The equation of state of the Hubbard model on a chain with four-rings, hexagons and five sites per cell

Spin-½ electrons move on an infinite one-dimensional lattice with sites A, B, C, D and E in each cell. Each cell's bonds, with the far end's cell offset in brackets, are of four types:
  α: A–D
  β: B–C, C–E
  γ: B–D, E–D(1)
  δ: B–C(1), C–E(1)
Coordination numbers are 1 for A, 3 for B, D and E, and 4 for C.

  H = −Σ_bonds t T_ij + Σ_sites U d_i,

with T_ij = Σ_σ (c†_iσ c_jσ + h.c.), n_i = n_i↑ + n_i↓ and d_i = n_i↑ n_i↓. Here t = 1 and U = 3. Let e(n) be the ground-state energy per site at n electrons per site. What do bounds on it prove about the chemical potential, the charge gap at n = 3/5 and phase separation?

Bounds are rounded outwards (lower ones down, upper ones up), and the lines' intercepts down. Percentages come from the printed numbers.

Lower bounds come from Anderson's argument. In a symmetry-averaged state equivalent terms have equal means, so one cell of H − μ Σ n_i has the same mean as any cluster operator h with the same total coefficient for each type of term. That mean is at least the lowest level of h over all particle numbers, or the sum of these if several clusters share h. The equivalent sites are B ~ E. The coefficients are optimized on the sites B0 C0 D0 C1 (I) and E0 A1 B1 D1 (II), and then on B0 C0 E0 A1 B1 C1 D1 E1, there with T_ij and S_i·S_j allowed on further pairs (S_i the spin at i), in 4 s a point. Sites are named by position, so B1 is site B of cell 1. Upper bounds are from matrix-product states of bond dimension up to 56. The gap between the two is given relative to the energy that the upper bound gains over uncorrelated sites, filled at random so as to minimize just the on-site terms.

At n = 3/5, with sites numbered from 1 as listed, the coefficients on four sites, at μ = −0.27, round to
  h on I = −2 T_12 − 1.44 T_13 − 2 T_14 + 5.95 d_1 + 1.5 d_2 + 1.5 d_4 + 1.05 d_3 + 0.55 n_1 + 0.14 n_2 + 0.13 n_4 − 0.29 n_3.
  h on II = −T_24 − 0.56(T_14 + T_34)/2 + 3 d_2 + 0.05(d_1 + d_3)/2 + 1.95 d_4 + 0.27 n_2 − 0.01(n_1 + n_3)/2 + 0.56 n_4.
With 0, 1, 2, … electrons the lowest levels are about 0.00, −2.89, −4.879, −4.880, −4.38, −3.53, −2.10, 3.02, 11.06 on I; 0.00, −0.70, −0.986, −0.986, −0.972, −0.82, −0.31, 2.67, 6.64 on II. The proved minima give e ≥ [−4.8801 − 0.9859 − 0.27 × 3]/5 ≥ −1.336.

The table's other lower bounds, including all those on 8 sites, come from separate certificates that are not shown. Unless stated otherwise, what follows uses the better lower bound in each row. Each certificate holds at every density, as a line of slope μ below e(n).
n | lower bound, 4 sites | lower bound, 8 sites | upper bound | uncorrelated sites | gap | the better bound's line
1/5 | −0.632 | −0.612 | −0.523 | 0 | 17% | −0.033 − 2.895n
2/5 | −1.148 | −0.962 | −0.820 | 0 | 17% | −0.349 − 1.533n
3/5 | −1.336 | −1.201 | −0.973 | 0 | 23% | −0.592 − 1.015n
4/5 | −1.301 | −1.162 | −0.947 | 0 | 23% | −1.534 + 0.465n
1 | −1.127 | −1.013 | −0.790 | 0 | 28% | −2.513 + 1.5n
6/5 | −0.701 | −0.562 | −0.347 | 0.600 | 23% | −3.606 + 2.536n
Exactly, e(0) = 0 and e(2) = 3.

Since e is convex, its slopes on either side of n lie between those of any chords to a lower and a higher density. The best chords give:
  n = 1/5: μ ≥ (−0.612 − 0)/0.2 ≥ −3.06 and μ ≤ (−0.820 + 0.612)/0.2 ≤ −1.04
  n = 2/5: μ ≥ (−0.962 + 0.523)/0.2 ≥ −2.20 and μ ≤ (−0.973 + 0.962)/0.2 ≤ −0.05
  n = 3/5: μ ≥ (−1.201 + 0.523)/0.4 ≥ −1.70 and μ ≤ (−0.790 + 1.201)/0.4 ≤ 1.03
  n = 4/5: μ ≥ (−1.162 + 0.820)/0.4 ≥ −0.86 and μ ≤ (−0.790 + 1.162)/0.2 ≤ 1.86
  n = 1: μ ≥ (−1.013 + 0.973)/0.4 ≥ −0.10 and μ ≤ (−0.347 + 1.013)/0.2 ≤ 3.33
  n = 6/5: μ ≥ (−0.562 + 0.790)/0.2 ≥ 1.14 and μ ≤ (3 + 0.562)/0.8 ≤ 4.46
The charge gap at n = 3/5, the jump of the slope, is at most 1.03 + 1.70 = 2.73. Chords cannot show that it is positive.

If two densities coexist, e is linear between them. That rules out these pairs, and any that enclose them:
  0 and 2/5: mixed with weights 1/2 and 1/2, they have energy at least −0.481, but e(1/5) ≤ −0.523;
  1/5 and 4/5: mixed with weights 2/3 and 1/3, they have energy at least −0.796, but e(2/5) ≤ −0.820;
  3/5 and 6/5: mixed with weights 1/3 and 2/3, they have energy at least −0.775, but e(1) ≤ −0.790;
  1 and 2: mixed with weights 4/5 and 1/5, they have energy at least −0.211, but e(6/5) ≤ −0.347.

At a given μ the density minimizes e − μn. A line a + sn and a trial value Φ of e − μn then require a + (s − μ)n ≤ Φ.
  At μ = −2 the state with n = 1/5 reaches −0.123, so n ≥ (−0.123 + 0.033)/(−2.895 + 2) ≥ 0.10 and n ≤ (−0.123 + 0.592)/(−1.015 + 2) ≤ 0.48.
  At μ = −0.5 the state with n = 3/5 reaches −0.673, so n ≥ (−0.673 + 0.349)/(−1.533 + 0.5) ≥ 0.31 and n ≤ (−0.673 + 1.534)/(0.465 + 0.5) ≤ 0.90.
  At μ = 0.5 the state with n = 4/5 reaches −1.347, so n ≥ (−1.347 + 0.592)/(−1.015 − 0.5) ≥ 0.49 and n ≤ (−1.347 + 3.606)/(2.536 − 0.5) ≤ 1.11.
  At μ = 1.5 the state with n = 1 reaches −2.290, so n ≥ (−2.290 + 1.534)/(0.465 − 1.5) ≥ 0.73 and n ≤ (−2.290 + 3.606)/(2.536 − 1.5) ≤ 1.28.